Density-matrix bounds for PF₂⁻ as the P–F1 bond stretches, (4e, 4o)

The model geometry is C2v, with these bond lengths in Å: each P–F 1.71. Angle: F1–P–F2 97°. From there P–F1 is set to r = 1.5, 1.71, 2.1, 2.5, 2.9, 3.4 and 4.3 Å, the pieces moving rigidly. At each point H is the Coulomb Hamiltonian of 4 electrons in the 4 natural orbitals of a ¹A′ CASSCF/cc-pVDZ solution, with 15 inner orbitals (11 a′, 4 a″) kept full. This finite model is defined by its integrals in double precision, and its lower bounds say nothing about the continuum.

Orbitals at 1.71 Å (Cs labels; main atomic weights):
1 (a′): σ(P–F); F 2p 70%, P 3p 23%
2 (a′): σ(P–F); F 2p 78%, P 3p 14%
3 (a′): σ*(P–F); P 3p 49%, F 2p 17%, non-valence 19%
4 (a′): σ*(P–F); P 3p 50%, F 2p 11%, non-valence 35%

E(r) is H's lowest singlet eigenvalue, in millihartree (mEh) from −539.619 hartree. The correlation energy will mean its depth below the restricted Hartree–Fock solution of H that is reached from Φ, the closed-shell determinant of these orbitals with most weight in that state. How do the lower bounds hold up along this path, and do MP2 or coupled cluster fall below them?

Energy bounds are rounded outwards (lower ones down, upper ones up), and MP2, CCSD and CCSD(T) energies towards E. The bounds' gaps, and the percentages that follow, come from the printed numbers, and are rounded up where marked ≤.

⟨H⟩ is linear in the one- and two-electron density matrices (the moments), so its minimum under conditions that every state obeys is a lower bound, here certified in interval arithmetic. The minimizing moments are called the optimum. With annihilators a, occupations n = a†a and their total N, ⟨B†B⟩ ≥ 0 for any linear combination B of monomials aa (D), a†a† (Q) or a†a (G). For aaa (T1) or a†aa (T2), the three-electron terms cancel in ⟨B†B + BB†⟩ ≥ 0. The moments are spin-invariant, and obey the sum rules ⟨X(N − 4)⟩ = ⟨XS_z⟩ = 0 for X = 1 or a†a.

Full CI gives the trial state Ψ (¹A′), which is numerically exact, so the gaps below are the lower bounds' own slack.
r | natural occupations | weight of Φ | correlation energy | E ≤
1.5 Å | 1.99 1.98 0.02 0.01 | 0.99 | 36.5 | −9.767
1.71 Å | 1.98 1.98 0.02 0.02 | 0.98 | 41.6 | −41.958
2.1 Å | 1.98 1.96 0.04 0.02 | 0.97 | 49.9 | −17.146
2.5 Å | 1.98 1.93 0.07 0.02 | 0.95 | 56.6 | 23.578
2.9 Å | 1.98 1.88 0.12 0.02 | 0.93 | 64.8 | 57.374
3.4 Å | 1.98 1.55 0.45 0.02 | 0.77 | 108 | 84.148
4.3 Å | 1.98 1.12 0.88 0.02 | 0.56 | 160 | 94.988

Lower bounds, with each gap as a share of the correlation energy:
r | DQ | DQG | DQG+T1 | DQG+T1+T2
1.5 Å | −19.41 (26%) | −9.808 (0.11%) | −9.769 (≤ 0.0055%) | −9.768 (≤ 0.0028%)
1.71 Å | −54.03 (29%) | −42.022 (0.15%) | −41.961 (0.0072%) | −41.959 (≤ 0.0025%)
2.1 Å | −29.14 (24%) | −17.238 (0.18%) | −17.153 (0.014%) | −17.147 (≤ 0.0021%)
2.5 Å | 13.00 (19%) | 23.474 (0.18%) | 23.564 (0.025%) | 23.577 (≤ 0.0018%)
2.9 Å | 47.04 (16%) | 57.246 (0.20%) | 57.346 (0.043%) | 57.373 (≤ 0.0016%)
3.4 Å | 72.43 (11%) | 83.938 (0.19%) | 84.080 (0.063%) | 84.147 (≤ 0.00093%)
4.3 Å | 81.88 (8.2%) | 94.863 (0.078%) | 94.956 (0.020%) | 94.987 (≤ 0.00063%)
mean seconds | 0.02 | 0.03 | 0.04 | 0.1

Next is the DQG optimum, uncertified. An eigenvalue is the least value of a condition's mean square over B with coefficients of norm 1 (– if above −10⁻⁵).
r | DQG gap | largest difference from Ψ's occupations | T1 eigenvalue | T2 eigenvalue | gap closed by T1
1.5 Å | 0.041 | < 0.0001 | −0.00006 | −0.00011 | 95%
1.71 Å | 0.064 | 0.0002 | −0.00013 | −0.00022 | 95%
2.1 Å | 0.092 | 0.0001 | −0.00026 | −0.00044 | 92%
2.5 Å | 0.104 | 0.0001 | −0.00034 | −0.00057 | 87%
2.9 Å | 0.128 | 0.0002 | −0.00043 | −0.00073 | 78%
3.4 Å | 0.210 | 0.0003 | −0.00056 | −0.0010 | 68%
4.3 Å | 0.125 | 0.0023 | −0.00088 | −0.0027 | 74%

At 1.71 Å, Ψ has the leading weights |2200⟩ 0.980, |1111⟩ 0.0094, |0220⟩ 0.0033 (digits are occupations of that point's natural orbitals, in order). The DQG optimum violates T1, for example on orbitals 1, 2 [σ(P–F)] and 4 [σ*(P–F)]. Take B₁ = a₄↑a₁↓a₁↑ and B₂ = a₄↑a₂↓a₂↑ (braces are anticommutators).
rounded mean of | Ψ | DQG
{B₁†, B₁} = n₁↑n₁↓n₄↑ + (1−n₁↑)(1−n₁↓)(1−n₄↑) = 1 − n₁↑ − n₁↓ − n₄↑ + n₁↑n₁↓ + n₁↑n₄↑ + n₁↓n₄↑ | 0.00537 | 0.00626
{B₂†, B₂} = n₂↑n₂↓n₄↑ + (1−n₂↑)(1−n₂↓)(1−n₄↑) | 0.00474 | 0.00460
{B₁†, B₂} = [n₄↑ + (1−n₄↑)]a†₁↑a†₁↓a₂↓a₂↑ = a†₁↑a†₁↓a₂↓a₂↑ | 0.00504 | 0.00543
In the last column the cross term's size exceeds the Cauchy–Schwarz limit √(0.00626×0.00460) = 0.00537. For B = 4B₁ − 5B₂, ⟨B†B + BB†⟩ = 16×0.00626 + 25×0.00460 − 40×0.00543 = −0.00204, against 0.00282 in Ψ. Alone, this 2×2 block gives E ≥ −42.001, closing 33% of the gap.

At 3.4 Å, where the DQG gap is largest in mEh, Ψ has the leading weights |2200⟩ 0.766, |2020⟩ 0.223, |0202⟩ 0.0080. The DQG optimum violates T1, for example on orbitals 1 [σ(P–F2)], 2 [σ(P–F1)], 3 [σ*(P–F1)] and 4 [σ*(P–F2)]. Take B₁ = a₄↓a₄↑a₂↑ and B₂ = a₄↑a₃↓a₁↑.
rounded mean of | Ψ | DQG
{B₁†, B₁} = n₂↑n₄↑n₄↓ + (1−n₂↑)(1−n₄↑)(1−n₄↓) = 1 − n₂↑ − n₄↑ − n₄↓ + n₂↑n₄↑ + n₂↑n₄↓ + n₄↑n₄↓ | 0.23111 | 0.23487
{B₂†, B₂} = n₁↑n₃↓n₄↑ + (1−n₁↑)(1−n₃↓)(1−n₄↑) | 0.00005 | 0.00000
{B₁†, B₂} = −[n₄↑ + (1−n₄↑)]a†₂↑a†₄↓a₃↓a₁↑ = −a†₂↑a†₄↓a₃↓a₁↑ | 0.00274 | 0.00584
In the last column B₂ has a mean square of about zero, which by Cauchy–Schwarz leaves no room for such a cross term. For B = B₁ − 25B₂, ⟨B†B + BB†⟩ = 0.23487 + 625×0.00000 − 50×0.00584 = −0.05713, against 0.12536 in Ψ. Alone, this 2×2 block gives E ≥ 83.973, closing 17% of the gap.

At 4.3 Å, Ψ has the leading weights |2200⟩ 0.557, |2020⟩ 0.433, |0202⟩ 0.0056. The DQG optimum violates T1, for example on orbitals 2 [σ(P–F1)], 3 [σ*(P–F1)] and 4 [σ*(P–F2)]. Take B₁ = a₄↑a₃↓a₃↑, B₂ = a₄↑a₂↓a₂↑ and B₃ = a₄↑a₃↓a₂↑.
rounded mean of | Ψ | DQG
{B₁†, B₁} = n₃↑n₃↓n₄↑ + (1−n₃↑)(1−n₃↓)(1−n₄↑) = 1 − n₃↑ − n₃↓ − n₄↑ + n₃↑n₃↓ + n₃↑n₄↑ + n₃↓n₄↑ | 0.56101 | 0.55408
{B₂†, B₂} = n₂↑n₂↓n₄↑ + (1−n₂↑)(1−n₂↓)(1−n₄↑) | 0.43890 | 0.44579
{B₃†, B₃} = n₂↑n₃↓n₄↑ + (1−n₂↑)(1−n₃↓)(1−n₄↑) | 0.00002 | 0.00005
{B₁†, B₂} = [n₄↑ + (1−n₄↑)]a†₃↑a†₃↓a₂↓a₂↑ = a†₃↑a†₃↓a₂↓a₂↑ | −0.49605 | −0.49577
{B₁†, B₃} = [n₃↓n₄↑ − (1−n₃↓)(1−n₄↑)]a†₃↑a₂↑ = −(1 − n₃↓ − n₄↑)a†₃↑a₂↑ | 0.00002 | −0.00006
{B₂†, B₃} = [n₂↑n₄↑ − (1−n₂↑)(1−n₄↑)]a†₂↓a₃↓ = −(1 − n₂↑ − n₄↑)a†₂↓a₃↓ | −0.00001 | 0.00143
For B = 6B₁ + 7B₂ − 16B₃, the last column gives ⟨B†B + BB†⟩ = 36×0.55408 + 49×0.44579 + 256×0.00005 − 84×0.49577 + 192×0.00006 − 224×0.00143 = −0.15009, against 0.03778 in Ψ. Alone, this 3×3 block, the better of two tried, gives E ≥ 94.901, closing 30% of the gap.

MP2, CCSD (iterated from the CISD amplitudes) and CCSD(T) are floating-point values for the same H, on the restricted Hartree–Fock solution that Φ relaxes to. A value below a lower bound is marked with the first rung that shows it. A ? means that the printed bounds do not decide. Unmarked values lie above E.
r | HOMO–LUMO gap (hartree) | MP2 | CCSD | CCSD(T)
1.5 Å | 1.51 | 0.7 | −9.763 | −9.768 ?
1.71 Å | 1.41 | −29.3 | −41.955 | −41.959 ?
2.1 Å | 0.98 | −0.8 | −17.149 < DQG+T1+T2 | −17.155 < DQG+T1
2.5 Å | 0.72 | 42.6 | 23.563 < DQG+T1 | 23.559 < DQG+T1
2.9 Å | 0.53 | 79.2 | 57.339 < DQG+T1 | 57.337 < DQG+T1
3.4 Å | 0.28 | 126.5 | 84.073 < DQG+T1 | 83.980 < DQG+T1
4.3 Å | 0.15 | 154.6 | 94.958 < DQG+T1+T2 | 93.69 < DQG
CCSD is below this H's exact energy at 2.1 Å, 2.5 Å, 2.9 Å, 3.4 Å and 4.3 Å, at 3.4 Å by at least 84.147 − 84.073 = 0.074 mEh (0.069% of the correlation energy). CCSD(T) is below this H's exact energy at 2.1 Å, 2.5 Å, 2.9 Å, 3.4 Å and 4.3 Å, at 4.3 Å by at least 94.987 − 93.69 = 1.297 mEh (0.81% of the correlation energy).

One point's lower bound and another's upper bound enclose E(4.3 Å) − E(1.71 Å), which the trial energies put at 136.946.
conditions | at least | at most | width over that
DQG | 94.863 − (−41.958) = 136.821 | 94.988 − (−42.022) = 137.01 | 0.14%
DQG+T1 | 94.956 − (−41.958) = 136.914 | 94.988 − (−41.961) = 136.949 | 0.026%
DQG+T1+T2 | 94.987 − (−41.958) = 136.945 | 94.988 − (−41.959) = 136.947 | 0.0015%
DQ proves that 1.71 Å is the lowest of these points in this orbital space.